H at the focus of a paraboloid and in an electric field of 0.0008, m = 2: a lower bound from the local energy, built term by term

An electron moves at distance r from a nucleus of charge 1 fixed at the origin. An electric field of 0.0008 is parallel to z. A hard wall confines it to r − z ≤ 40. E is the lowest level with angular momentum 2 about the z axis. In atomic units
  H = −∇²/2 + V, with V = z/1250 − 1/r.
A large variational calculation gives E ≈ −0.0558411 (computed). The task is to prove a lower bound without a basis set.

The configurations are |z| ≤ r with r − z ≤ 40. The lowest state is unique and has no nodes beyond those that its symmetry forces, so it is χ times a function of r and z, where χ = (x + iy)². As ∇²χ = 0, ∇²(χf) = χΔf, where Δf = ∇²f + 2∇χ·∇f/χ. Then
  |∇r|² = 1, |∇z|² = 1, ∇r·∇z = z/r, Δr = 6/r, Δz = 0.

The local energy of φ = χ exp(−S) is
  W = Hφ/φ = V + ΔS/2 − |∇S|²/2.
For any state ψ of this form, integration by parts gives ⟨ψ|H − W|ψ⟩ = ∫|∇ψ − ψ∇φ/φ|²/2 ≥ 0, so E ≥ inf W (Barta's inequality). Here S must be finite inside the region. It may have cusps, but no kink across a surface, which would add a delta function to W. W is concave in the coefficients of S, so optimizing them is a convex problem with one constraint for each configuration, and only a few constraints are active. Adding a multiple of f to S changes W at the rate Δf/2 − ∇S·∇f. It can raise the best bound by at most its coefficient times the sum of these rates, weighted by the active constraints' Lagrange multipliers. Limits are for ε → 0⁺. Where W diverges, the constraint is that its leading coefficient is not negative, and the rates are those of that coefficient. The rates use the printed coefficients. Multipliers and optimized values are only computed. The multipliers add up to 1, apart from those where W diverges, and negligible ones are left out. “Proved” means that W ≥ the bound, with its denominators cleared, was verified rigorously for all configurations by Bernstein subdivision. Proved bounds are rounded down, and the gaps and their percentages come from the bounds and E as printed.

Start with S = αr + βz + γ ln(40 − r + z), for which
  W = (3α − 1)/r + z/1250 − 3γ/(r(40 − r + z)) − γ/(40 − r + z)² + γz/(r(40 − r + z)²) − (α − γ/(40 − r + z))²/2 − (β + γ/(40 − r + z))²/2 − z(α − γ/(40 − r + z))(β + γ/(40 − r + z))/r.
With γ = −0.03, β = 0.03 and α = 0.336, E ≥ −0.0613 is proved, which leaves a gap of 0.0055 to the computed E.
At the optimum, the active constraints are:
  (1) r = 21.7, z = −13.5 (at 128° to +z): multiplier 0.66
  (2) r = 4.1, z = 4.1 (along +z): multiplier 0.34
Constraint (2) lies on r = ℓ, z = ℓ for some ℓ, where
  W = (120α − 3γ − 40)/(40ℓ) − (α + β)²/2 + ℓ/1250.

Each new term comes from a scan of simple ones, with constants sized from the variational wave function. Every candidate in turn is added, with all the coefficients roughly optimized, and one is picked by how much of the gap it closes, with a penalty for a long Δf. The other candidates shown are sampled afterwards, favouring those that gain, but leaving out any that beat it or nearly tie. Pairs of the candidates shown are tried too, though some may be skipped. A pair is kept only if it looks clearly better than those tried that include the term picked and have no tiny coefficient. The search also tries dropping a term that it added earlier, or changing any constant in it. These tries are reported only when they are adopted.

Round 1. About 40 candidates are tried for a term δf, including these:
  f = (r − z)²/(30 + r), Δf = 4(3600 + 165r + 75z + 2r² + 2rz)(r − z)/(r(30 + r)³).
  f = ln(30 + r − z), Δf = 6/(r(30 + r − z)) − 2/(30 + r − z)² + 2z/(r(30 + r − z)²).
  f = (r − z)², Δf = 16 − 16z/r.
  f = r² − z², Δf = 12.
  f = z³/r², Δf = 6z/r² − 18z³/r⁴.
  f = 1/(30 + r − z), Δf = −6/(r(30 + r − z)²) + 4/(30 + r − z)³ − 4z/(r(30 + r − z)³).
  f = ln(30 + r² − z²), Δf = 12/(30 + r² − z²) − 4r²/(30 + r² − z²)² + 4z²/(30 + r² − z²)².
With all the coefficients optimized again:
  f | rates at (1), (2) | weighted sum | best δ | bound
  (r − z)²/(30 + r) | −0.40, 0 | −0.26 | −0.024 | −0.0568
  ln(30 + r − z) | −0.0062, 0.024 | 0.0041 | 1.5 | −0.0568
  (r − z)² | −23, 0 | −15 | −0.00041 | −0.0565
  r² − z² | −3.10, 6 | −0.006 | no gain (meaning under about 1% of what is left to gain)
  z³/r² | 0.076, −1.8 | −0.56 | −0.0027 | −0.0603
  1/(30 + r − z) | 0.00010, −0.00081 | −0.00021 | −33 | −0.0570
  ln(30 + r² − z²) | −0.015, 0.2 | 0.058 | 0.045 | −0.0597
Keep (r − z)², so that S = αr + βz + γ ln(40 − r + z) + δ(r − z)².
With δ = −0.0004, γ = −0.1, β = 0.02 and α = 0.337, E ≥ −0.05654 is proved, which leaves a gap of 0.00070.
At the optimum, the active constraints are:
  (1) r = 8.2, z = 0.2 (at 89° to +z): multiplier 0.82
  (2) r = 18.7, z = −10.3 (at 123° to +z): multiplier 0.18

Round 2. About 40 candidates are tried for a term ηf, including these:
  f = r² − z².
  f = ln(10 + r − z), Δf = 6/(r(10 + r − z)) − 2/(10 + r − z)² + 2z/(r(10 + r − z)²).
  f = ln(100 + r² − z²), Δf = 12/(100 + r² − z²) − 4r²/(100 + r² − z²)² + 4z²/(100 + r² − z²)².
  f = ln(50 + z²), Δf = 2/(50 + z²) − 4z²/(50 + z²)².
  f = z/(30 + r), Δf = 2z/(30 + r)³ − 8z/(r(30 + r)²).
  f = ln(30 + r + z), Δf = 6/(r(30 + r + z)) − 2/(30 + r + z)² − 2z/(r(30 + r + z)²).
  f = (r − z)²/(3 + r), Δf = 2(72 + 33r + 15z + 4r² + 4rz)(r − z)/(r(3 + r)³).
With all the coefficients optimized again:
  f | rates at (1), (2) | weighted sum | best η | bound
  r² − z² | 0.530, −2.41 | 0.0008 | no gain
  ln(10 + r − z) | 0.00049, −0.0084 | −0.0011 | −0.048 | −0.05649
  ln(100 + r² − z²) | −0.0016, −0.011 | −0.0033 | −0.016 | −0.05647
  ln(50 + z²) | 0.020, −0.021 | 0.013 | 0.017 | −0.05639
  z/(30 + r) | −0.00084, 0.0025 | −0.00024 | −1.3 | −0.05623
  ln(30 + r + z) | −0.00069, −0.00030 | −0.00062 | −0.64 | −0.05615
  (r − z)²/(3 + r) | 0.17, −0.48 | 0.053 | 0.0026 | −0.05646
Keep ln(30 + r + z), so that S = αr + βz + γ ln(40 − r + z) + δ(r − z)² + η ln(30 + r + z).
With η = −0.64, δ = −0.0004, γ = −0.1, β = 0.0373 and α = 0.353, E ≥ −0.05616 is proved, which leaves a gap of 0.00032.
At the optimum, the active constraints are:
  (1) r = 9.2, z = 1.2 (at 83° to +z): multiplier 0.72
  (2) r = 19.7, z = −9.3 (at 118° to +z): multiplier 0.19
  (3) r = 4, z = −4 (along −z): multiplier 0.09
Constraint (3) lies on r = ℓ, z = −ℓ for some ℓ, where
  W = (30α + η − 10)/(10ℓ) + 16δ − ℓ/1250 − 3γ/(2ℓ(20 − ℓ)) − γ/(2(20 − ℓ)²) − (α − β + 8δℓ − γ/(20 − ℓ))²/2.

Round 3. About 35 candidates are tried for a term ζf, including these:
  f = z/(10 + r)², Δf = 6z/(10 + r)⁴ − 16z/(r(10 + r)³).
  f = ln(3 + r + z), Δf = 6/(r(3 + r + z)) − 2/(3 + r + z)² − 2z/(r(3 + r + z)²).
  f = z/(10 + r), Δf = 2z/(10 + r)³ − 8z/(r(10 + r)²).
  f = z/(3 + r), Δf = 2z/(3 + r)³ − 8z/(r(3 + r)²).
With all the coefficients optimized again:
  f | rates at (1), (2), (3) | weighted sum | best ζ | bound
  z/(10 + r)² | −0.00019, 0.000023, 0.0033 | 0.00016 | 0.48 | −0.05614
  ln(3 + r + z) | −0.012, −0.0057, 0.25 | 0.013 | 0.022 | −0.05606
  z/(10 + r) | −0.0037, 0.0025, 0.035 | 0.00096 | no gain
  z/(3 + r) | −0.0057, 0.0025, 0.089 | 0.0044 | 0.013 | −0.05614
Keep ln(3 + r + z), so that S = αr + βz + γ ln(40 − r + z) + δ(r − z)² + η ln(30 + r + z) + ζ ln(3 + r + z).
With ζ = 0.02, η = −1, δ = −0.0004, γ = −0.1, β = 0.0451 and α = 0.3605, E ≥ −0.05608 is proved, which leaves a gap of 0.00024.
At the optimum, the active constraints are:
  (1) r = 10.6, z = 2.6 (at 76° to +z): multiplier 0.549
  (2) r = 6, z = −2 (at 109° to +z): multiplier 0.29
  (3) r = 16.5, z = −12.5 (at 139° to +z): multiplier 0.16
  (4) r = 21, z = −7 (at 109° to +z): multiplier 0.001

Round 4. About 35 candidates are tried for a term κf, including these:
  f = z²/(3 + r), Δf = 2/(3 + r) − 10z²/(r(3 + r)²) + 2z²/(3 + r)³.
  f = z/(10 + r)².
  f = ln(30 + r² − z²).
  f = ln(5 + z²), Δf = 2/(5 + z²) − 4z²/(5 + z²)².
  f = 1/(30 + r − z).
With all the coefficients optimized again:
  f | rates at (1), (2), (3), (4) | weighted sum | best κ | bound
  z²/(3 + r) | 0.030, 0.052, −0.20, 0.010 | −0.00044 | no gain
  z/(10 + r)² | −0.00023, 0.00059, 0.00015, −0.0000065 | 0.000069 | 0.41 | −0.056045
  ln(30 + r² − z²) | −0.0165, 0.0232, −0.000590, −0.0189 | −0.0024 | −0.0018 | −0.056059
  ln(5 + z²) | −0.061, −0.027, −0.038, −0.033 | −0.047 | −0.00011 | −0.056060
  1/(30 + r − z) | −0.0000071, −0.000012, 0.00011, 0.000085 | 0.000010 | 8.4 | −0.056009
Keep 1/(30 + r − z), so that S = αr + βz + γ ln(40 − r + z) + δ(r − z)² + η ln(30 + r + z) + ζ ln(3 + r + z) + κ/(30 + r − z).
With κ = 8, ζ = 0.02, η = −1, δ = −0.00068, γ = −0.426, β = 0.045 and α = 0.3605, E ≥ −0.056018 is proved, which leaves a gap of 0.00018.

In all, S = 0.3605r + 0.045z − 0.426 ln(40 − r + z) − 0.00068(r − z)² − ln(30 + r + z) + 0.02 ln(3 + r + z) + 8/(30 + r − z)
gives E ≥ −0.056018. The gap is 3.2% of the first one. Optimized, all the terms give −0.056009, and leaving out one that was added earlier would give:
  without (r − z)²: −0.05650
  without ln(30 + r + z): −0.05635
  without ln(3 + r + z): −0.05609